A local energy with a node for a linear rotor in an axial field

(a) A linear rotor has H = L² + V with V = −4 cos θ + 2 cos²θ, in units of its rotational constant. E₀ < E₁ < … are its levels with L_z = 1. Bound the excited level E₁.
(b) As in (a), with V = −10 cos θ + 2 cos²θ.

Bounds are rounded outwards (lower ones down, upper ones up). Gaps and percentages come from the rounded numbers as printed.

(a) Writing ψ = f(θ) sin θ e^(iϕ) turns H into −∇² + V on f, where ∇²f = f″ + 3f′ cot θ, with weight sin³θ, and V gains the constant 2. With c = cos θ ∈ [−1, 1] and the constant 2 included, V = 2c² − 4c + 2.

Let ξ = P exp(−∫W dθ) have one node in 0 < θ < π. States that vanish at ξ's node form a subspace of codimension one, on which Barta's argument works on each side, so E₁ ≥ inf U with U = Hξ/ξ = V + div W − W² + (2WP′ − ∇²P)/P and div W = W′ + 3W cot θ. W is chosen to cancel the pole, and primes mean d/dθ.

Take P = c − 1/4 and W = (8/15) sin θ. Then
  2WP′ − ∇²P = 16c²/15 + 4c − 16/15 = (16c/15 + 64/15)(c − 1/4)
  V + div W − W² = 514c²/225 − 28c/15 + 386/225
  U = 514c²/225 − 4c/5 + 1346/225
  U − 1328/225 = 514c²/225 − 4c/5 + 2/25 = 2(c − 1/5)² + 64c²/225 ≥ 0
so E₁ ≥ 1328/225 > 5.90.

Upper bound. The eigenvalues of H on any two-dimensional subspace, its Ritz values, lie above E₀ and E₁ in turn. Take φ = 1 and the orthogonal χ = c. Matrix elements are taken as (g, Hh) = ∫(g′h′ + Vgh). Averaging over the normalized measure, ⟨cⁿ⁺²⟩/⟨cⁿ⟩ = (n + 1)/(n + 5) and odd moments vanish, so ⟨c²⟩ = 1/5 and ⟨c⁴⟩ = 3/35. Then
  (φ, Hφ) = ⟨2c² − 4c + 2⟩ = 2/5 + 2 = 12/5
  (φ, Hχ) = ⟨2c³ − 4c² + 2c⟩ = −4/5
  (χ, Hχ) = ⟨2c⁴ − 4c³ + c² + 1⟩ = 6/35 + 1/5 + 1 = 48/35
  ‖χ‖² = ⟨c²⟩ = 1/5
The Ritz values solve (E − 12/5)(E − 48/7) = 16/5, so E₀ ≤ 162/35 − √((78/35)² + 16/5) < 1.78 and E₁ ≤ 162/35 + √((78/35)² + 16/5) < 7.49.

So 5.90 ≤ E₁ ≤ 7.49, a gap of 31% of the spacing E₁ − E₀ (5.10). Numerically (uncertified) E₁ ≈ 6.861. On the same scale the lower bound misses it by 19%, and the upper by 12%.

(b) With c = cos θ ∈ [−1, 1] and the constant 2 included, V = 2c² − 10c + 2.

Take P = c − 1/2 and W = (4/3) sin θ. Then
  2WP′ − ∇²P = 8c²/3 + 4c − 8/3 = (8c/3 + 16/3)(c − 1/2)
  V + div W − W² = 34c²/9 − 14c/3 + 2/9
  U = 34c²/9 − 2c + 50/9
  U − 47/9 = 34c²/9 − 2c + 1/3 = 3(c − 1/3)² + 7c²/9 ≥ 0
so E₁ ≥ 47/9 > 5.22.

Take P = c − 1/2 and W = (377/240 − 19c/40) sin θ. Then
  2WP′ − ∇²P = −19c³/20 + 377c²/120 + 99c/20 − 377/120 = (−19c²/20 + 8c/3 + 377/60)(c − 1/2)
  V + div W − W² = 361c⁴/1600 − 7163c³/4800 + 107533c²/57600 − 3559c/1600 + 431/57600
  U = 361c⁴/1600 − 7163c³/4800 + 52813c²/57600 + 2123c/4800 + 362351/57600
  U − 156/25 = (c + 1/6)²[(1 − c)(2147/1600 − 361c/1600) + 73/800] + (13c/1600 + 317/28800) ≥ 0
so E₁ ≥ 156/25 = 6.24.

Upper bound. Take φ = 1 and the orthogonal χ = c. Averaging over the normalized measure, ⟨cⁿ⁺²⟩/⟨cⁿ⟩ = (n + 1)/(n + 5) and odd moments vanish, so ⟨c²⟩ = 1/5 and ⟨c⁴⟩ = 3/35. Then
  (φ, Hφ) = ⟨2c² − 10c + 2⟩ = 2/5 + 2 = 12/5
  (φ, Hχ) = ⟨2c³ − 10c² + 2c⟩ = −2
  (χ, Hχ) = ⟨2c⁴ − 10c³ + c² + 1⟩ = 6/35 + 1/5 + 1 = 48/35
  ‖χ‖² = ⟨c²⟩ = 1/5
The Ritz values solve (E − 12/5)(E − 48/7) = 20, so E₀ ≤ 162/35 − √((78/35)² + 20) < −0.36 and E₁ ≤ 162/35 + √((78/35)² + 20) < 9.63.

So 6.24 ≤ E₁ ≤ 9.63, a gap of 47% of the spacing E₁ − E₀ (7.21). Numerically (uncertified) E₁ ≈ 6.439. On the same scale the lower bounds 5.22 and 6.24 miss it by 17% and 2.8%, and the upper by 44%.